Lower bounds from smaller clusters, for charges (+5, −1, −1, −1, −2) of masses (5, 5, 1.5, 1, 1) in a plane

Five point charges move in a continuous plane, with H = Σ pᵢ²/2mᵢ + Σᵢ<ⱼ qᵢqⱼ/rᵢⱼ and ħ = 1. Particles 1 to 5 have charges +5, −1, −1, −1, −2 and masses 5, 5, 1.5, 1, 1. E is the bottom of the spectrum, at zero total momentum. Labels such as 12 name groups of particles. Bound E by splitting H.

Bounds are rounded outwards (lower ones down, upper ones up). Gaps, and percentages of them, come from the printed numbers.

If H is split into pieces, E is at least the sum of their ground energies. An attraction −g/r with kinetic energy νk²/2, where the momentum k is conjugate to the separation, has the ground energy −2g²/ν. An isolated pair has ν = 1/mᵢ + 1/mⱼ:
attracting pairs | g | ν | energy alone
12 | 5 | 0.4 | −125
13 | 5 | 13/15 | −57.69
14 | 5 | 1.2 | −125/3
15 | 10 | 1.2 | −500/3

Drop the repulsions (23, 24, 25, 34, 35, 45) and divide each particle's kinetic energy equally among its attractions. Rounded down, the pairs get ν₁₂ = 0.25; ν₁₃ = 0.7166; ν₁₄ = ν₁₅ = 1.05, so E ≥ −2[25/0.25 + 25/0.7166 + 25/1.05 + 100/1.05] ≥ −507.87. Better, particle 1 gives all to 12. Then ν₁₂ = 0.4; ν₁₃ = 2/3; ν₁₄ = ν₁₅ = 1, and E ≥ −2[25/0.4 + 25/(2/3) + 25/1 + 100/1] = −450.00.

At zero total momentum p₁ can be eliminated, and any combination Σcₙpₙ with cⱼ − cᵢ = 1 (and c₁ = 0) is conjugate to the separation of i and j. A semidefinite program picks
k₁₂ = p₂ + 0.329p₃ + 0.354p₄ + 0.221p₅, ν₁₂ = 0.383
k₁₃ = 0.074p₂ + p₃ + 0.102p₄ + 0.056p₅, ν₁₃ = 0.808
k₁₄ = 0.041p₂ + 0.052p₃ + p₄ + 0.03p₅, ν₁₄ = 1.128
k₁₅ = 0.094p₂ + 0.106p₃ + 0.111p₄ + p₅, ν₁₅ = 1.176
To three decimals, Σνk² is 0.4p₂² + 0.866p₃² + 1.199p₄² + 1.198p₅² + 0.4p₂·p₃ + 0.4p₂·p₄ + 0.4p₂·p₅ + 0.399p₃·p₄ + 0.399p₃·p₅ + 0.398p₄·p₅, and twice the kinetic energy is 0.4p₂² + 0.867p₃² + 1.2p₄² + 1.2p₅² + 0.4p₂·p₃ + 0.4p₂·p₄ + 0.4p₂·p₅ + 0.4p₃·p₄ + 0.4p₃·p₅ + 0.4p₄·p₅. Unrounded, the latter minus the former is positive semidefinite. So E ≥ −2[25/0.383 + 25/0.808 + 25/1.128 + 100/1.176] ≥ −406.83.

A triple can also keep part of a repulsion. Each takes a positive part of the kinetic form, which fixes its three ν (rounded here, with their shares of the isolated values; the rest of each is spent in triples that lack that pair). Its energy is at least inf (hφ)/φ for its Hamiltonian h and any φ > 0 (Barta). Here log φ is a polynomial of 255 terms in compactified distances, and Bernstein expansions verify the infimum. With optimized shares:
123: potential −1.3/r₁₂ − 1.5/r₁₃ + 1/r₂₃, with ν₁₂ = 0.1069 (27%), ν₁₃ = 0.2328 (27%), ν₂₃ = 0.1725 (20%). Its pair 12 alone would have −31.62, and the triple is above −36.002.
124: potential −0.5/r₁₂ − 1.3/r₁₄ + 1/r₂₄, with ν₁₂ = 0.04056 (10%), ν₁₄ = 0.25020 (21%), ν₂₄ = 0.20973 (17%). Its pair 14 alone would have −13.51, and the triple is above −13.903.
125: potential −3.2/r₁₂ − 5.1/r₁₅ + 2/r₂₅, with ν₁₂ = 0.2498 (62%), ν₁₅ = 0.5834 (49%), ν₂₅ = 0.5354 (45%). Its pair 15 alone would have −89.17, and the triple is above −129.734.
134: potential −0.85/r₁₃ − 1.2/r₁₄ + 1/r₃₄, with ν₁₃ = 0.1755 (20%), ν₁₄ = 0.3389 (28%), ν₃₄ = 0.3326 (20%). Its pair 14 alone would have −8.498, and the triple is above −9.541.
135: potential −2.65/r₁₃ − 3.1/r₁₅ + 2/r₃₅, with ν₁₃ = 0.4308 (50%), ν₁₅ = 0.3866 (32%), ν₃₅ = 0.5784 (35%). Its pair 15 alone would have −49.72, and the triple is above −56.084.
145: potential −2.5/r₁₄ − 1.8/r₁₅ + 2/r₄₅, with ν₁₄ = 0.5560 (46%), ν₁₅ = 0.2278 (19%), ν₄₅ = 0.5966 (30%). Its pair 15 alone would have −28.45, and the triple is above −31.043.
So E ≥ −36.002 − 13.903 − 129.734 − 9.541 − 56.084 − 31.043 ≥ −276.31.

From above, 300 correlated Gaussians give E ≤ −270.41, in ball arithmetic. Relative to that energy:
pieces | E ≥ | gap | seconds
pairs, equal shares | −507.87 | 88% | –
pairs, tuned shares | −450.00 | 66% | –
pairs, mixed momenta | −406.83 | 50% | 0.04
triples | −276.31 | 2.2% | 170
Thus −276.31 ≤ E ≤ −270.41, from the row for triples. Triples close 96% of the gap that pairs leave.

The rest is uncertified. The triples' own trial energies add up to −274.53, so up to about 30% of their gap comes from bounding them, and the rest from the splitting. With the repulsions dropped, the best triples would give about −404. In the Gaussian state the repulsion is 12.7 (23), 6.98 (24), 41.4 (25), 5.18 (34), 21.4 (35) and 12.6 (45), or 73% of the pairs' gap of 136.42. Each triple's mean in that state exceeds its bound. The last column is the loss, relative to |E|, of the best splitting without that triple and its copies.
triple | mean | excess, over all copies | loss without it
123 | −35.124 | 0.878 | 5.3%
124 | −13.262 | 0.641 | 3.2%
125 | −128.182 | 1.552 | 16%
134 | −8.902 | 0.639 | 2.0%
135 | −54.817 | 1.267 | 8.9%
145 | −30.123 | 0.920 | 6.1%

The relaxations' optimal ⟨1/r⟩, beside the Gaussian state's:
pairs | coupling | pairs' optimum | triples' optimum | Gaussians
12 | −5 | 52.2 | 47 | 46.8
13 | −5 | 24.8 | 15 | 15.1
14 | −5 | 17.7 | 8.7 | 7.61
15 | −10 | 34.0 | 29 | 29.4
23 | +1 | dropped | 12 | 12.7
24 | +1 | dropped | 7.2 | 6.98
25 | +2 | dropped | 20 | 20.7
34 | +1 | dropped | 4.7 | 5.18
35 | +2 | dropped | 9.9 | 10.7
45 | +2 | dropped | 6.3 | 6.28